Local energies for the transverse-field Ising model on a square pyramid

The bonds ⟨ij⟩ are 1–2, 1–4, 1–5, 2–3, 2–5, 3–4, 3–5, 4–5. With Pauli matrices, H = Σ J ZᵢZⱼ − Σ h Xᵢ. Enclose the lowest eigenvalue E₀ for
  (a) J = −1; h = 3
  (b) J = 2; h = 3 on site 5 and 4 elsewhere

Bounds are rounded outwards (lower ones down, upper ones up). Percentages come from the rounded numbers as printed.

(a) No off-diagonal element is positive, so by Perron–Frobenius some ground state is nonnegative and has every symmetry. Up to the site permutations (1 2 3 4) and (1 3), and flipping all spins, the amplitudes (with their weights) are ψ₁ on ↑↑↑↑↑ (2), ψ₂ on ↓↑↑↑↑ (8), ψ₃ on ↑↑↑↑↓ (2), ψ₄ on ↓↓↑↑↑ (8), ψ₅ on ↓↑↓↑↑ (4), ψ₆ on ↓↑↑↑↓ (8). The weight w counts the configurations that share an amplitude. H is symmetric for the squared norm Σ wψ², and ⟨H⟩ = Σ wψ(Hψ)/Σ wψ². On the amplitudes, H acts as
  (Hψ)₁ = −8ψ₁ − 12ψ₂ − 3ψ₃
  (Hψ)₂ = −3ψ₁ − 2ψ₂ − 6ψ₄ − 3ψ₅ − 3ψ₆
  (Hψ)₃ = −3ψ₁ − 12ψ₆
  (Hψ)₄ = −6ψ₂ − 3ψ₄ − 6ψ₆
  (Hψ)₅ = −6ψ₂ + ψ₅ − 6ψ₆
  (Hψ)₆ = −3ψ₂ − 3ψ₃ − 6ψ₄ − 3ψ₅ + 2ψ₆
The row sums are −23, −17, −15, −15, −11, −13, so E₀ ≥ −23 (Gershgorin).

For any positive ψ, the lowest level is a weighted average of the entry-by-entry ratios Hψ/ψ, as the overlap of ψ with that nonnegative ground state shows. So the least ratio is a lower bound (Barta), while ⟨H⟩ is an upper bound. ψ = (5, 3, 3, 2, 2, 2) gives Hψ = (−85, −45, −39, −36, −28, −32), with ratios −17, −15, −13, −18, −14, −16. The least gives E₀ ≥ −18, and ⟨H⟩ = (−850 − 1080 − 234 − 576 − 224 − 512)/(50 + 72 + 18 + 32 + 16 + 32) = −79/5 = −15.8.

ψ = (18, 10, 9, 8, 6, 7) gives Hψ = (−291, −161, −138, −126, −96, −109), with ratios of about −16.17, −16.1, −15.33, −15.75, −16, −15.57. The least gives E₀ ≥ −97/6 ≥ −16.1667, and ⟨H⟩ = (−10476 − 12880 − 2484 − 8064 − 2304 − 6104)/(648 + 800 + 162 + 512 + 144 + 392) = −7052/443 ≤ −15.9187.

ψ = (90, 49, 42, 38, 29, 33) gives Hψ = (−1434, −782, −666, −606, −463, −522), with ratios of about −15.93, −15.96, −15.86, −15.95, −15.97, −15.82. The least gives E₀ ≥ −463/29 ≥ −15.9656, and ⟨H⟩ = (−258120 − 306544 − 55944 − 184224 − 53708 − 137808)/(16200 + 19208 + 3528 + 11552 + 3364 + 8712) ≤ −15.9252.

Hence −15.9656 ≤ E₀ ≤ −15.9252, a gap of 0.51% of the trial energy's depth below the best unsymmetrized configuration (at −8). Numerically (uncertified) E₀ ≈ −15.9254, so the lower bound has over 99% of the slack.

(b) Now
  (Hψ)₁ = 16ψ₁ − 16ψ₂ − 3ψ₃
  (Hψ)₂ = −4ψ₁ + 4ψ₂ − 8ψ₄ − 4ψ₅ − 3ψ₆
  (Hψ)₃ = −3ψ₁ − 16ψ₆
  (Hψ)₄ = −8ψ₂ − 3ψ₄ − 8ψ₆
  (Hψ)₅ = −8ψ₂ − 11ψ₅ − 8ψ₆
  (Hψ)₆ = −3ψ₂ − 4ψ₃ − 8ψ₄ − 4ψ₅ − 4ψ₆
The row sums are −3, −15, −19, −19, −27, −23, so E₀ ≥ −27.

ψ = (2, 3, 4, 3, 5, 4) gives Hψ = (−28, −52, −70, −65, −111, −85), with ratios of about −14, −17.33, −17.5, −21.67, −22.2, −21.25. The least gives E₀ ≥ −111/5 = −22.2, and ⟨H⟩ = (−112 − 1248 − 560 − 1560 − 2220 − 2720)/(8 + 72 + 32 + 72 + 100 + 128) = −2105/103 ≤ −20.4368.

ψ = (4, 7, 9, 8, 15, 11) gives Hψ = (−75, −145, −188, −168, −309, −225), with ratios of about −18.75, −20.71, −20.89, −21, −20.6, −20.45. The least gives E₀ ≥ −21, and ⟨H⟩ = (−600 − 8120 − 3384 − 10752 − 18540 − 19800)/(32 + 392 + 162 + 512 + 900 + 968) ≤ −20.6325.

ψ = (14, 25, 33, 29, 53, 39) gives Hψ = (−275, −517, −666, −599, −1095, −807), with ratios of about −19.64, −20.68, −20.18, −20.66, −20.66, −20.69. The least gives E₀ ≥ −269/13 ≥ −20.6924, and ⟨H⟩ = (−7700 − 103400 − 43956 − 138968 − 232140 − 251784)/(392 + 5000 + 2178 + 6728 + 11236 + 12168) ≤ −20.6341.

Hence −20.6924 ≤ E₀ ≤ −20.6341, a gap of 0.46% of the trial energy's depth below the best unsymmetrized configuration (at −8). Numerically E₀ ≈ −20.6351, so the lower bound has 98% of the slack.